What an optimal P, Q and G certificate looks like

Example 1: nitrosyl chloride, in cc-pVDZ

Nitrosyl chloride (ClNO, SMILES O=NCl). Its nuclei are fixed at these points, in Å:
O −0.306 −1.514 0
N 0.519 −0.694 0
Cl −0.07 0.999 0
We keep 18 electrons in 39 localized RHF/cc-pVDZ orbitals, and freeze 14 core electrons. Filled in Hartree–Fock: 1 = sp(O), 2 = p(O), 3 = σ(O–N), 4 = πz(O–N), 5 = sp(N), 6 = σ(N–Cl), 7 = s(Cl), 8 = pz(Cl), 9 = p(Cl). Empty: 10 = σ*(O–N), 11 = πz*(O–N), 12 = σ*(N–Cl). Outer (empty, and beyond the valence shells): 13–21 = s, px, py, pz, dxy, dyz, dz², dxz, dx²−y² on O; 22–30 = s, px, py, pz, dxy, dyz, dz², dxz, dx²−y² on N; 31–39 = s, px, py, pz, dxy, dyz, dz², dxz, dx²−y² on Cl.

H is the Hamiltonian in these orbitals, defined by its integrals rounded to doubles, and E₀ is its lowest singlet energy, in this finite basis and not the continuum. Energies are in millihartree, measured from the Hartree–Fock energy, rounded to −588.71069 hartree. Hartree–Fock means the solution that our iterations reach, which need not be the lowest. Bounds are proved, rounding errors included, and other numbers are only computed. The bounds are rounded outwards, and the windows between them come from the printed numbers. A solve can stop short of its optimum, usually by under 0.1 millihartree, so two solves of the same program can differ slightly.

A lower bound L comes from a semidefinite program that writes H − L as a sum of squares, plus terms that vanish at this electron number and spin. The P, Q and G conditions supply the squares O†O in which O is a sum of terms a_p a_q (P), of terms a†_p a†_q (Q), or of terms a†_p a_q and a constant (G).

An upper bound comes from a trial state, for which we try two or more choices of orbitals and starting point, suggested by a rough solve of a larger program that also has squares of cubic operators, and keep the most promising. Apart from the bound, we compute the state's second-order perturbation correction, from a random sample of its terms if there are too many to sum.

A selected-CI trial state of about 1 million determinants in localized orbitals gives E₀ ≤ −507.7, and second-order perturbation theory would lower its energy by 18.4. P, Q and G give E₀ ≥ −706.3, so the window between the bounds is 198.6 wide.

Each condition splits into blocks by the spin of O. Singlet P has the terms b(p,q) = (a_p↑ a_q↓ + a_q↑ a_p↓)/√2 and b(p,p) = a_p↑ a_p↓, and singlet Q has their adjoints. Singlet G has e(p,q) = (a†_p↑ a_q↑ + a†_p↓ a_q↓)/√2. For a triplet block we show one spin component, which carries the weight of all three. Every term of G has its Hartree–Fock mean subtracted. A block's weight is the sum of its squared coefficients, its rank counts its orthogonal squares that weigh over 1 millihartree, and its slack is the mean of its squares in the trial state. The slacks add up to the window, apart from rounding. A spin multiplet of squares counts once in the rank, and in full in the weight.
block | rank | weight | slack
singlet P | 445 | 40000 | 30.65
triplet P | 339 | 87000 | 23.18
singlet Q | 29 | 2800 | 13.09
triplet Q | 6 | 440 | 2.57
singlet G | 261 | 71000 | 95.63
triplet G | 157 | 31000 | 33.35

Let Z be a block's Gram matrix, so that its squares sum to Σ Z_AB A†B over its terms A and B. A term's weight is Z_AA. Completing the square on A splits off Z_AA O†O, with O = Σ_B (Z_AB/Z_AA) B. The bound is tight only if O nearly annihilates the ground state. If Hartree–Fock dominates that state, O is built mostly of terms that annihilate Hartree–Fock, and uses the other terms X to cancel what correlation leaves. If X is nearly orthogonal to the rest of those, its best coefficient is about −Σ_B c_B ⟨X†B⟩/⟨X†X⟩, where the c_B are the coefficients of the terms that annihilate Hartree–Fock. Below, means are in the trial state, in thousandths.

Singlet P. Here are some of its heaviest terms.
term | orbitals | weight
b(21,21) | outer dx²−y²(O) | 500
b(17,17) | outer dxy(O) | 500
b(18,18) | outer dyz(O) | 440
b(20,20) | outer dxz(O) | 440
b(19,19) | outer dz²(O) | 420
b(21,19) | outer dx²−y²(O) and outer dz²(O) | 400
b(19,17) | outer dz²(O) and outer dxy(O) | 390
b(26,26) | outer dxy(N) | 370

Complete the square on b(21,21). The largest term of O that doesn't annihilate Hartree–Fock is X = b(1,1), for sp(O), with ⟨X†X⟩ = 982. The largest that do are these.
term B | orbitals | coefficient | ⟨B†B⟩ | ⟨X†B⟩
b(21,21) | outer dx²−y²(O) | 1.00 | 0.46 | −12
b(17,17) | outer dxy(O) | 0.94 | 0.42 | −12
b(20,20) | outer dxz(O) | 0.34 | 0.39 | −10
b(18,18) | outer dyz(O) | 0.33 | 0.36 | −10
b(17,10) | outer dxy(O) and σ*(O–N) | −0.21 | 0.40 | 13
b(19,19) | outer dz²(O) | 0.15 | 0.30 | −10
b(21,12) | outer dx²−y²(O) and σ*(N–Cl) | −0.10 | 0.24 | 9
These suggest −(−1.00·12 − 0.94·12 − 0.34·10 − 0.33·10 − 0.21·13 − 0.15·10 − 0.10·9)/982 = 0.036 for the coefficient of X, and the certificate has 0.090.
With only the terms that annihilate Hartree–Fock, ⟨O†O⟩ would be 5.3. With all its terms it is 4.2.

Complete the square on b(26,26). The largest term of O that doesn't annihilate Hartree–Fock is X = b(5,5), for sp(N), with ⟨X†X⟩ = 970. The largest that do are these.
term B | orbitals | coefficient | ⟨B†B⟩ | ⟨X†B⟩
b(26,26) | outer dxy(N) | 1.00 | 0.32 | −13
b(30,30) | outer dx²−y²(N) | 0.68 | 0.35 | −13
b(27,27) | outer dyz(N) | 0.30 | 0.26 | −8
b(29,29) | outer dxz(N) | 0.30 | 0.39 | −16
b(28,28) | outer dz²(N) | 0.17 | 0.25 | −11
b(10,10) | σ*(O–N) | 0.17 | 4.4 | −19
b(26,10) | outer dxy(N) and σ*(O–N) | 0.15 | 0.44 | −16
These suggest −(−1.00·13 − 0.68·13 − 0.30·8 − 0.30·16 − 0.17·11 − 0.17·19 − 0.15·16)/970 = 0.038 for the coefficient of X, and the certificate has 0.096.
With only the terms that annihilate Hartree–Fock, ⟨O†O⟩ would be 5.0. With all its terms it is 3.2.

Triplet P. Here are some of its heaviest terms.
term | orbitals | weight
a21↑ a2↑ | outer dx²−y²(O) and p(O) | 1400
a21↑ a17↑ | outer dx²−y²(O) and outer dxy(O) | 1400
a17↑ a2↑ | outer dxy(O) and p(O) | 1400
a20↑ a2↑ | outer dxz(O) and p(O) | 1200
a18↑ a2↑ | outer dyz(O) and p(O) | 1100
a19↑ a4↑ | outer dz²(O) and πz(O–N) | 1100
a19↑ a18↑ | outer dz²(O) and outer dyz(O) | 990
a20↑ a19↑ | outer dxz(O) and outer dz²(O) | 990

Complete the square on a21↑ a2↑. Its largest terms are these.
term B | orbitals | coefficient | ⟨B†B⟩
a21↑ a2↑ | outer dx²−y²(O) and p(O) | 1.00 | 0.72
a17↑ a1↑ | outer dxy(O) and sp(O) | 0.41 | 1.1
a17↑ a3↑ | outer dxy(O) and σ(O–N) | −0.33 | 1.1
a19↑ a3↑ | outer dz²(O) and σ(O–N) | −0.20 | 1.4
a13↑ a1↑ | outer s(O) and sp(O) | 0.17 | 0.52
With only the terms that annihilate Hartree–Fock, ⟨O†O⟩ would be 0.35. With all its terms it is 0.35.

Complete the square on a17↑ a2↑. Its largest terms are these.
term B | orbitals | coefficient | ⟨B†B⟩
a17↑ a2↑ | outer dxy(O) and p(O) | 1.00 | 0.67
a21↑ a1↑ | outer dx²−y²(O) and sp(O) | −0.43 | 1.3
a21↑ a3↑ | outer dx²−y²(O) and σ(O–N) | 0.39 | 1.3
a19↑ a2↑ | outer dz²(O) and p(O) | 0.32 | 1.1
a13↑ a2↑ | outer s(O) and p(O) | 0.22 | 2.5
a20↑ a4↑ | outer dxz(O) and πz(O–N) | 0.15 | 1.0
a18↑ a4↑ | outer dyz(O) and πz(O–N) | −0.14 | 0.96
With only the terms that annihilate Hartree–Fock, ⟨O†O⟩ would be 0.37. With all its terms it is 0.37.

Singlet Q. Here are some of its heaviest terms.
term | orbitals | weight
b(3,3)† | σ(O–N) | 290
b(7,7)† | s(Cl) | 260
b(1,1)† | sp(O) | 250
b(5,5)† | sp(N) | 170
b(9,7)† | p(Cl) and s(Cl) | 160
b(8,7)† | pz(Cl) and s(Cl) | 140
b(4,3)† | πz(O–N) and σ(O–N) | 130
b(2,2)† | p(O) | 110

Complete the square on b(3,3)†. The largest term of O that doesn't annihilate Hartree–Fock is X = b(10,10)†, for σ*(O–N), with ⟨X†X⟩ = 974. The largest that do are these.
term B | orbitals | coefficient | ⟨B†B⟩ | ⟨X†B⟩
b(3,3)† | σ(O–N) | 1.00 | 4.1 | −50
b(2,2)† | p(O) | 0.15 | 6.4 | −15
b(4,4)† | πz(O–N) | 0.15 | 25.0 | −15
b(1,1)† | sp(O) | 0.07 | 4.5 | −15
b(6,2)† | σ(N–Cl) and p(O) | −0.06 | 2.8 | 3
b(5,5)† | sp(N) | 0.04 | 11.2 | −19
b(10,5)† | σ*(O–N) and sp(N) | −0.04 | 20.2 | 19
b(6,6)† | σ(N–Cl) | 0.04 | 14.8 | −5
These suggest −(−1.00·50 − 0.15·15 − 0.15·15 − 0.07·15 − 0.06·3 − 0.04·19 − 0.04·19 − 0.04·5)/974 = 0.059 for the coefficient of X, and the certificate has 0.078.
With only the terms that annihilate Hartree–Fock, ⟨O†O⟩ would be 7.3. With all its terms it is 3.4.

Triplet Q. Here are some of its heaviest terms.
term | orbitals | weight
a†11↑ a†4↑ | πz*(O–N) and πz(O–N) | 170
a†10↑ a†3↑ | σ*(O–N) and σ(O–N) | 67
a†12↑ a†6↑ | σ*(N–Cl) and σ(N–Cl) | 42
a†12↑ a†2↑ | σ*(N–Cl) and p(O) | 21
a†11↑ a†6↑ | πz*(O–N) and σ(N–Cl) | 12
a†11↑ a†3↑ | πz*(O–N) and σ(O–N) | 11

Complete the square on a†11↑ a†4↑. The largest term of O that doesn't annihilate Hartree–Fock is X = a†16↑ a†11↑, for outer pz(O) and πz*(O–N), with ⟨X†X⟩ = 947. The largest that do are these.
term B | orbitals | coefficient | ⟨B†B⟩ | ⟨X†B⟩
a†11↑ a†4↑ | πz*(O–N) and πz(O–N) | 1.00 | 9.4 | −16
a†10↑ a†3↑ | σ*(O–N) and σ(O–N) | 0.58 | 5.0 | 0
a†12↑ a†6↑ | σ*(N–Cl) and σ(N–Cl) | −0.29 | 9.5 | 0
a†12↑ a†2↑ | σ*(N–Cl) and p(O) | 0.25 | 11.1 | 0
a†19↑ a†1↑ | outer dz²(O) and sp(O) | 0.13 | 10.8 | 0
a†12↑ a†3↑ | σ*(N–Cl) and σ(O–N) | −0.11 | 12.7 | 0
a†16↑ a†4↑ | outer pz(O) and πz(O–N) | −0.09 | 40.7 | 4
a†13↑ a†1↑ | outer s(O) and sp(O) | −0.09 | 8.7 | 0
These suggest −(−1.00·16 − 0.09·4)/947 = 0.017 for the coefficient of X, and the certificate has 0.012.
With only the terms that annihilate Hartree–Fock, ⟨O†O⟩ would be 9.8. With all its terms it is 9.6.

Singlet G. Here are some of its heaviest terms.
term | orbitals | weight
e(3,10) | σ*(O–N) → σ(O–N) | 840
e(2,21) | outer dx²−y²(O) → p(O) | 830
e(1,13) | outer s(O) → sp(O) | 830
e(2,17) | outer dxy(O) → p(O) | 790
e(3,17) | outer dxy(O) → σ(O–N) | 700
e(2,20) | outer dxz(O) → p(O) | 690
e(4,19) | outer dz²(O) → πz(O–N) | 640
e(1,17) | outer dxy(O) → sp(O) | 630

Complete the square on e(3,10). The largest term of O that doesn't annihilate Hartree–Fock is X = e(11,4), for πz(O–N) → πz*(O–N), with ⟨X†X⟩ = 950. The largest that do are these.
term B | orbitals | coefficient | ⟨B†B⟩ | ⟨X†B⟩
e(3,10) | σ*(O–N) → σ(O–N) | 1.00 | 14.4 | −75
e(3,26) | outer dxy(N) → σ(O–N) | −0.37 | 0.53 | 2
e(4,11) | πz*(O–N) → πz(O–N) | 0.35 | 43.0 | −141
e(3,17) | outer dxy(O) → σ(O–N) | 0.32 | 0.67 | 0
e(1,1) | sp(O) | 0.31 | 15.7 | 0
These suggest −(−1.00·75 − 0.37·2 − 0.35·141)/950 = 0.132 for the coefficient of X, and the certificate has 0.206.
With only the terms that annihilate Hartree–Fock, ⟨O†O⟩ would be 79.7. With all its terms it is 5.4.

Complete the square on e(1,17). The largest term of O that doesn't annihilate Hartree–Fock is X = e(21,2), for p(O) → outer dx²−y²(O), with ⟨X†X⟩ = 975. The largest that do are these.
term B | orbitals | coefficient | ⟨B†B⟩ | ⟨X†B⟩
e(1,17) | outer dxy(O) → sp(O) | 1.00 | 0.58 | 13
e(2,21) | outer dx²−y²(O) → p(O) | −0.79 | 1.6 | −15
e(4,20) | outer dxz(O) → πz(O–N) | −0.34 | 1.0 | −10
e(4,18) | outer dyz(O) → πz(O–N) | −0.31 | 1.0 | −9
e(1,14) | outer px(O) → sp(O) | 0.30 | 1.4 | 1
e(1,15) | outer py(O) → sp(O) | 0.28 | 1.5 | 0
These suggest −(1.00·13 + 0.79·15 + 0.34·10 + 0.31·9 + 0.30·1)/975 = −0.032 for the coefficient of X, and the certificate has −0.051.
With only the terms that annihilate Hartree–Fock, ⟨O†O⟩ would be 6.5. With all its terms it is 1.5.

Triplet G. Here are some of its heaviest terms.
term | orbitals | weight
a†2↓ a17↑ | outer dxy(O) → p(O) | 540
a†2↓ a21↑ | outer dx²−y²(O) → p(O) | 530
a†4↓ a19↑ | outer dz²(O) → πz(O–N) | 480
a†1↓ a17↑ | outer dxy(O) → sp(O) | 430
a†2↓ a20↑ | outer dxz(O) → p(O) | 400
a†5↓ a29↑ | outer dxz(N) → sp(N) | 390
a†5↓ a30↑ | outer dx²−y²(N) → sp(N) | 390
a†4↓ a20↑ | outer dxz(O) → πz(O–N) | 380

Complete the square on a†2↓ a17↑. The largest term of O that doesn't annihilate Hartree–Fock is X = a†12↓ a1↑, for sp(O) → σ*(N–Cl), with ⟨X†X⟩ = 945. The largest that do are these.
term B | orbitals | coefficient | ⟨B†B⟩ | ⟨X†B⟩
a†2↓ a17↑ | outer dxy(O) → p(O) | 1.00 | 0.43 | −2
a†3↓ a21↑ | outer dx²−y²(O) → σ(O–N) | −0.57 | 0.20 | 1
a†4↓ a18↑ | outer dyz(O) → πz(O–N) | 0.53 | 0.26 | −2
a†1↓ a21↑ | outer dx²−y²(O) → sp(O) | 0.53 | 0.41 | −7
a†4↓ a20↑ | outer dxz(O) → πz(O–N) | −0.49 | 0.26 | 2
These suggest −(−1.00·2 − 0.57·1 − 0.53·2 − 0.53·7 − 0.49·2)/945 = 0.009 for the coefficient of X, and the certificate has 0.028.
With only the terms that annihilate Hartree–Fock, ⟨O†O⟩ would be 1.8. With all its terms it is 1.3.

Complete the square on a†4↓ a19↑. The largest term of O that doesn't annihilate Hartree–Fock is X = a†11↓ a1↑, for sp(O) → πz*(O–N), with ⟨X†X⟩ = 942. The largest that do are these.
term B | orbitals | coefficient | ⟨B†B⟩ | ⟨X†B⟩
a†4↓ a19↑ | outer dz²(O) → πz(O–N) | 1.00 | 0.28 | 6
a†2↓ a20↑ | outer dxz(O) → p(O) | 0.79 | 0.37 | 6
a†2↓ a18↑ | outer dyz(O) → p(O) | −0.70 | 0.33 | −5
a†3↓ a18↑ | outer dyz(O) → σ(O–N) | 0.45 | 0.17 | 1
a†1↓ a18↑ | outer dyz(O) → sp(O) | −0.44 | 0.51 | −10
a†3↓ a20↑ | outer dxz(O) → σ(O–N) | 0.42 | 0.17 | 1
a†1↓ a20↑ | outer dxz(O) → sp(O) | −0.39 | 0.51 | −9
a†11↓ a19↑ | outer dz²(O) → πz*(O–N) | 0.36 | 1.2 | 1
These suggest −(1.00·6 + 0.79·6 + 0.70·5 + 0.45·1 + 0.44·10 + 0.42·1 + 0.39·9 + 0.36·1)/942 = −0.025 for the coefficient of X, and the certificate has −0.069.
With only the terms that annihilate Hartree–Fock, ⟨O†O⟩ would be 3.0. With all its terms it is 2.6.

Example 2: dichlorocarbene with its Cl1–C and C–Cl3 bonds stretched to 2.30 Å, in cc-pVDZ

The definitions and methods carry over from above, with every symbol now referring to this example.

Dichlorocarbene (CCl₂, SMILES Cl[C]Cl, with its heavy atoms numbered from the left), with its Cl1–C and C–Cl3 bonds stretched from 1.67 to 2.30 Å. Its nuclei are fixed at these points, in Å:
Cl1 0 −1.917 0.191
C 0 0 −1.08
Cl3 0 1.917 0.191
We keep 18 electrons in 39 localized RHF/cc-pVDZ orbitals, and freeze 22 core electrons. Filled in Hartree–Fock: 1 = s(Cl1), 2 = px(Cl1), 3 = p(Cl1), 4 = σ(Cl1–C), 5 = s(C), 6 = σ(C–Cl3), 7 = s(Cl3), 8 = px(Cl3), 9 = p(Cl3). Empty: 10 = σ*(Cl1–C), 11 = px(C), 12 = σ*(C–Cl3). Outer (empty, and beyond the valence shells): 13–21 = s, px, py, pz, dxy, dyz, dz², dxz, dx²−y² on Cl1; 22–30 = s, px, py, pz, dxy, dyz, dz², dxz, dx²−y² on C; 31–39 = s, px, py, pz, dxy, dyz, dz², dxz, dx²−y² on Cl3.

Energies are in millihartree, measured from the Hartree–Fock energy, rounded to −956.62020 hartree.

A selected-CI trial state of about 1 million determinants in localized orbitals gives E₀ ≤ −459.3, and second-order perturbation theory would lower its energy by 15.0. P, Q and G give E₀ ≥ −643.0, so the window between the bounds is 183.7 wide.

block | rank | weight | slack
singlet P | 405 | 25000 | 29.89
triplet P | 303 | 60000 | 22.25
singlet Q | 30 | 2700 | 16.25
triplet Q | 7 | 140 | 0.65
singlet G | 233 | 45000 | 83.91
triplet G | 146 | 18000 | 30.69

Singlet P. Here are some of its heaviest terms.
term | orbitals | weight
b(29,5) | outer dxz(C) and s(C) | 290
b(28,5) | outer dz²(C) and s(C) | 260
b(30,5) | outer dx²−y²(C) and s(C) | 240
b(27,5) | outer dyz(C) and s(C) | 230
b(27,27) | outer dyz(C) | 220
b(22,22) | outer s(C) | 220
b(23,22) | outer px(C) and outer s(C) | 220
b(26,26) | outer dxy(C) | 220

Complete the square on b(29,5). Its largest terms are these.
term B | orbitals | coefficient | ⟨B†B⟩
b(29,5) | outer dxz(C) and s(C) | 1.00 | 0.26
b(25,23) | outer pz(C) and outer px(C) | 0.20 | 0.035
b(23,5) | outer px(C) and s(C) | −0.10 | 0.51
b(30,29) | outer dx²−y²(C) and outer dxz(C) | 0.09 | 0.012
b(27,26) | outer dyz(C) and outer dxy(C) | 0.08 | 0.015
b(25,11) | outer pz(C) and px(C) | 0.08 | 0.11
b(28,11) | outer dz²(C) and px(C) | 0.08 | 0.15
With only the terms that annihilate Hartree–Fock, ⟨O†O⟩ would be 0.30. With all its terms it is 0.31.

Complete the square on b(28,5). The largest term of O that doesn't annihilate Hartree–Fock is X = b(5,5), for s(C), with ⟨X†X⟩ = 942. The largest that do are these.
term B | orbitals | coefficient | ⟨B†B⟩ | ⟨X†B⟩
b(28,5) | outer dz²(C) and s(C) | 1.00 | 0.46 | −5
b(30,5) | outer dx²−y²(C) and s(C) | −0.18 | 0.44 | 5
b(25,25) | outer pz(C) | 0.17 | 0.29 | −12
b(29,11) | outer dxz(C) and px(C) | −0.13 | 1.9 | 22
b(23,23) | outer px(C) | −0.10 | 0.054 | −6
b(25,5) | outer pz(C) and s(C) | −0.09 | 1.5 | −1
These suggest −(−1.00·5 − 0.18·5 − 0.17·12 − 0.13·22 + 0.10·6 + 0.09·1)/942 = 0.011 for the coefficient of X, and the certificate has 0.023.
With only the terms that annihilate Hartree–Fock, ⟨O†O⟩ would be 1.0. With all its terms it is 0.57.

Triplet P. Here are some of its heaviest terms.
term | orbitals | weight
a30↑ a26↑ | outer dx²−y²(C) and outer dxy(C) | 800
a22↑ a5↑ | outer s(C) and s(C) | 670
a29↑ a28↑ | outer dxz(C) and outer dz²(C) | 660
a14↑ a2↑ | outer px(Cl1) and px(Cl1) | 630
a28↑ a27↑ | outer dz²(C) and outer dyz(C) | 600
a19↑ a3↑ | outer dz²(Cl1) and p(Cl1) | 590
a34↑ a9↑ | outer pz(Cl3) and p(Cl3) | 560
a29↑ a11↑ | outer dxz(C) and px(C) | 560

Complete the square on a30↑ a26↑. The largest term of O that doesn't annihilate Hartree–Fock is X = a8↑ a6↑, for px(Cl3) and σ(C–Cl3), with ⟨X†X⟩ = 903. The largest that do are these.
term B | orbitals | coefficient | ⟨B†B⟩ | ⟨X†B⟩
a30↑ a26↑ | outer dx²−y²(C) and outer dxy(C) | 1.00 | 0.024 | −1
a29↑ a27↑ | outer dxz(C) and outer dyz(C) | 0.37 | 0.0067 | −1
a24↑ a23↑ | outer py(C) and outer px(C) | −0.27 | 0.011 | 1
a23↑ a12↑ | outer px(C) and σ*(C–Cl3) | −0.13 | 0.10 | −3
a23↑ a10↑ | outer px(C) and σ*(Cl1–C) | −0.13 | 0.10 | 0
These suggest −(−1.00·1 − 0.37·1 − 0.27·1 + 0.13·3)/903 = 0.001 for the coefficient of X, and the certificate has 0.005.
With only the terms that annihilate Hartree–Fock, ⟨O†O⟩ would be 0.09. With all its terms it is 0.08.

Complete the square on a34↑ a9↑. The largest term of O that doesn't annihilate Hartree–Fock is X = a7↑ a6↑, for s(Cl3) and σ(C–Cl3), with ⟨X†X⟩ = 919. The largest that do are these.
term B | orbitals | coefficient | ⟨B†B⟩ | ⟨X†B⟩
a34↑ a9↑ | outer pz(Cl3) and p(Cl3) | 1.00 | 1.1 | 0
a31↑ a7↑ | outer s(Cl3) and s(Cl3) | 0.53 | 0.78 | 6
a37↑ a7↑ | outer dz²(Cl3) and s(Cl3) | −0.33 | 5.4 | −1
a33↑ a9↑ | outer py(Cl3) and p(Cl3) | −0.29 | 2.0 | 0
a34↑ a6↑ | outer pz(Cl3) and σ(C–Cl3) | −0.22 | 3.3 | 0
These suggest −(0.53·6 + 0.33·1)/919 = −0.004 for the coefficient of X, and the certificate has −0.007.
With only the terms that annihilate Hartree–Fock, ⟨O†O⟩ would be 0.61. With all its terms it is 0.60.

Singlet Q. Here are some of its heaviest terms.
term | orbitals | weight
b(1,1)† | s(Cl1) | 280
b(5,5)† | s(C) | 160
b(3,1)† | p(Cl1) and s(Cl1) | 150
b(2,1)† | px(Cl1) and s(Cl1) | 150
b(2,2)† | px(Cl1) | 110
b(3,3)† | p(Cl1) | 100
b(4,1)† | σ(Cl1–C) and s(Cl1) | 89
b(3,2)† | p(Cl1) and px(Cl1) | 80

Complete the square on b(1,1)†. The largest term of O that doesn't annihilate Hartree–Fock is X = b(20,20)†, for outer dxz(Cl1), with ⟨X†X⟩ = 990. The largest that do are these.
term B | orbitals | coefficient | ⟨B†B⟩ | ⟨X†B⟩
b(1,1)† | s(Cl1) | 1.00 | 3.3 | −16
b(3,3)† | p(Cl1) | 0.21 | 6.5 | −27
b(2,2)† | px(Cl1) | 0.18 | 7.3 | −31
b(4,4)† | σ(Cl1–C) | 0.09 | 42.5 | −5
b(10,4)† | σ*(Cl1–C) and σ(Cl1–C) | 0.09 | 35.5 | 0
These suggest −(−1.00·16 − 0.21·27 − 0.18·31 − 0.09·5)/990 = 0.028 for the coefficient of X, and the certificate has 0.068.
With only the terms that annihilate Hartree–Fock, ⟨O†O⟩ would be 7.8. With all its terms it is 8.7.

Triplet Q. Here are some of its heaviest terms.
term | orbitals | weight
a†3↑ a†2↑ | p(Cl1) and px(Cl1) | 41
a†12↑ a†6↑ | σ*(C–Cl3) and σ(C–Cl3) | 11

Complete the square on a†3↑ a†2↑. The largest term of O that doesn't annihilate Hartree–Fock is X = a†12↑ a†11↑, for σ*(C–Cl3) and px(C), with ⟨X†X⟩ = 878. The largest that do are these.
term B | orbitals | coefficient | ⟨B†B⟩ | ⟨X†B⟩
a†3↑ a†2↑ | p(Cl1) and px(Cl1) | 1.00 | 2.1 | −6
a†8↑ a†3↑ | px(Cl3) and p(Cl1) | 0.16 | 0.44 | −2
a†6↑ a†2↑ | σ(C–Cl3) and px(Cl1) | −0.12 | 1.8 | −7
a†11↑ a†3↑ | px(C) and p(Cl1) | 0.10 | 16.6 | 5
a†20↑ a†1↑ | outer dxz(Cl1) and s(Cl1) | −0.04 | 11.6 | 0
a†12↑ a†8↑ | σ*(C–Cl3) and px(Cl3) | −0.04 | 26.9 | −70
These suggest −(−1.00·6 − 0.16·2 + 0.12·7 + 0.10·5 + 0.04·70)/878 = 0.002 for the coefficient of X, and the certificate has 0.031.
With only the terms that annihilate Hartree–Fock, ⟨O†O⟩ would be 2.7. With all its terms it is 1.9.

Singlet G. Here are some of its heaviest terms.
term | orbitals | weight
e(5,22) | outer s(C) → s(C) | 550
e(1,13) | outer s(Cl1) → s(Cl1) | 520
e(2,14) | outer px(Cl1) → px(Cl1) | 410
e(3,19) | outer dz²(Cl1) → p(Cl1) | 380
e(1,1) | s(Cl1) | 360
e(7,7) | s(Cl3) | 350
e(9,36) | outer dyz(Cl3) → p(Cl3) | 350
e(2,17) | outer dxy(Cl1) → px(Cl1) | 340

Complete the square on e(5,22). The largest term of O that doesn't annihilate Hartree–Fock is X = e(12,6), for σ(C–Cl3) → σ*(C–Cl3), with ⟨X†X⟩ = 926. The largest that do are these.
term B | orbitals | coefficient | ⟨B†B⟩ | ⟨X†B⟩
e(5,22) | outer s(C) → s(C) | 1.00 | 5.3 | 33
e(11,23) | outer px(C) → px(C) | 0.52 | 1.3 | 1
e(5,5) | s(C) | −0.32 | 73.1 | 0
e(10,24) | outer py(C) → σ*(Cl1–C) | 0.29 | 1.6 | 2
e(12,24) | outer py(C) → σ*(C–Cl3) | 0.29 | 1.6 | −7
e(12,25) | outer pz(C) → σ*(C–Cl3) | 0.26 | 2.2 | −8
e(10,25) | outer pz(C) → σ*(Cl1–C) | −0.26 | 2.2 | −2
These suggest −(1.00·33 + 0.52·1 + 0.29·2 − 0.29·7 − 0.26·8 + 0.26·2)/926 = −0.033 for the coefficient of X, and the certificate has −0.123.
With only the terms that annihilate Hartree–Fock, ⟨O†O⟩ would be 34.0. With all its terms it is 4.0.

Complete the square on e(1,13). The largest term of O that doesn't annihilate Hartree–Fock is X = e(14,2), for px(Cl1) → outer px(Cl1), with ⟨X†X⟩ = 968. The largest that do are these.
term B | orbitals | coefficient | ⟨B†B⟩ | ⟨X†B⟩
e(1,13) | outer s(Cl1) → s(Cl1) | 1.00 | 3.4 | −30
e(2,14) | outer px(Cl1) → px(Cl1) | 0.53 | 6.0 | −32
e(3,16) | outer pz(Cl1) → p(Cl1) | 0.48 | 4.8 | −34
e(4,15) | outer py(Cl1) → σ(Cl1–C) | 0.32 | 2.3 | −21
e(3,15) | outer py(Cl1) → p(Cl1) | 0.27 | 1.6 | −19
These suggest −(−1.00·30 − 0.53·32 − 0.48·34 − 0.32·21 − 0.27·19)/968 = 0.078 for the coefficient of X, and the certificate has 0.105.
With only the terms that annihilate Hartree–Fock, ⟨O†O⟩ would be 34.7. With all its terms it is 2.8.

Triplet G. Here are some of its heaviest terms.
term | orbitals | weight
a†5↓ a29↑ | outer dxz(C) → s(C) | 450
a†5↓ a28↑ | outer dz²(C) → s(C) | 420
a†5↓ a27↑ | outer dyz(C) → s(C) | 400
a†5↓ a30↑ | outer dx²−y²(C) → s(C) | 380
a†5↓ a26↑ | outer dxy(C) → s(C) | 350
a†7↓ a7↑ | s(Cl3) | 290
a†1↓ a1↑ | s(Cl1) | 290
a†11↓ a29↑ | outer dxz(C) → px(C) | 220

Complete the square on a†5↓ a29↑. The largest term of O that doesn't annihilate Hartree–Fock is X = a†11↓ a5↑, for s(C) → px(C), with ⟨X†X⟩ = 920. The largest that do are these.
term B | orbitals | coefficient | ⟨B†B⟩ | ⟨X†B⟩
a†5↓ a29↑ | outer dxz(C) → s(C) | 1.00 | 1.1 | −15
a†26↓ a27↑ | outer dyz(C) → outer dxy(C) | −0.09 | 2.4 | 0
a†27↓ a26↑ | outer dxy(C) → outer dyz(C) | −0.08 | 1.5 | 0
a†11↓ a30↑ | outer dx²−y²(C) → px(C) | −0.08 | 1.2 | 4
a†25↓ a23↑ | outer px(C) → outer pz(C) | −0.07 | 0.95 | 0
a†29↓ a30↑ | outer dx²−y²(C) → outer dxz(C) | −0.07 | 1.4 | 0
These suggest −(−1.00·15 − 0.08·4)/920 = 0.017 for the coefficient of X, and the certificate has 0.028.
With only the terms that annihilate Hartree–Fock, ⟨O†O⟩ would be 1.4. With all its terms it is 0.47.

Complete the square on a†1↓ a1↑. The largest term of O that doesn't annihilate Hartree–Fock is X = a†11↓ a2↑, for px(Cl1) → px(C), with ⟨X†X⟩ = 914. The largest that do are these.
term B | orbitals | coefficient | ⟨B†B⟩
a†1↓ a1↑ | s(Cl1) | 1.00 | 8.9
a†13↓ a13↑ | outer s(Cl1) | 0.58 | 2.2
a†15↓ a15↑ | outer py(Cl1) | 0.21 | 2.6
a†16↓ a16↑ | outer pz(Cl1) | 0.19 | 3.2
a†14↓ a14↑ | outer px(Cl1) | 0.19 | 3.4
a†4↓ a1↑ | s(Cl1) → σ(Cl1–C) | 0.18 | 66.1
a†7↓ a7↑ | s(Cl3) | −0.15 | 8.9
None of these overlaps much with X, whose coefficient is 0.016.
With only the terms that annihilate Hartree–Fock, ⟨O†O⟩ would be 6.4. With all its terms it is 6.5.